Onsager's bound for 150 line charges in a round harmonic trap

150 classical line charges (or point vortices) move in a plane, each of charge q = 1. A pair at distance r has the energy −qq′ ln r, and the trap gives each particle ρ²/2, where ρ is its distance from the centre. A charge 10 of the same sign is fixed at the centre. Enclose the lowest energy E₀.

Bounds are rounded outwards (lower ones down, upper ones up). Gaps come from the printed bounds.

Onsager's idea is to smear each charge over a disc of radius a. By Newton's theorem that can only lower the repulsions, and it adds the self-energy q²(1/8 − ½ ln a). The result is a charged fluid, whose energy is convex in its density, so it can't lie below the fluid's equilibrium.

The fluid. A layer that encloses the charge y balances at ρ² = y, and adds (y/2)(1 − ln y) per unit charge, whose integral is y²(3/8 − ¼ ln y). Here y runs from 10 to 160, so ρ runs from 3.1623 to 12.6491 and the energy is −22861.048.

Smearing also raises a particle's trap energy by (1/4)qa². The two costs are least at a² = q, when the disc has the fluid's density, and then total q²(3/8 − ½ ln a). So a = 1, and with the unrounded a each particle costs 0.375. Subtracting 56.250 gives E₀ ≥ −22917.298.

The best of 172 numerical descents gives −22917.298 ≤ E₀ ≤ −22916.622. Its particles lie at these ρ:
fluid | crystal | 2a | median distance to the nearest particle
3.16–12.65 | 12 at 3.85–4.19, 32 at 5.20–6.98, 8 at 7.43–7.85, 22 at 8.22–8.69, 36 at 9.42–10.44, 40 at 11.49–11.93 | 2.00 | 1.75

Overlapping discs account for 14.0% of the gap (uncertified, from unrounded values): 304 pairs within 2.00, the closest at 1.68. The rest is the smeared crystal's energy above the fluid's. Relative to Σq² = 150, the gap is 0.45%. Other shapes, each at its best size, do no better:
smearing | lower bound | gap
hollow rings | −22924.55 | 5.3%
Gaussian clouds | −22920.20 | 2.4%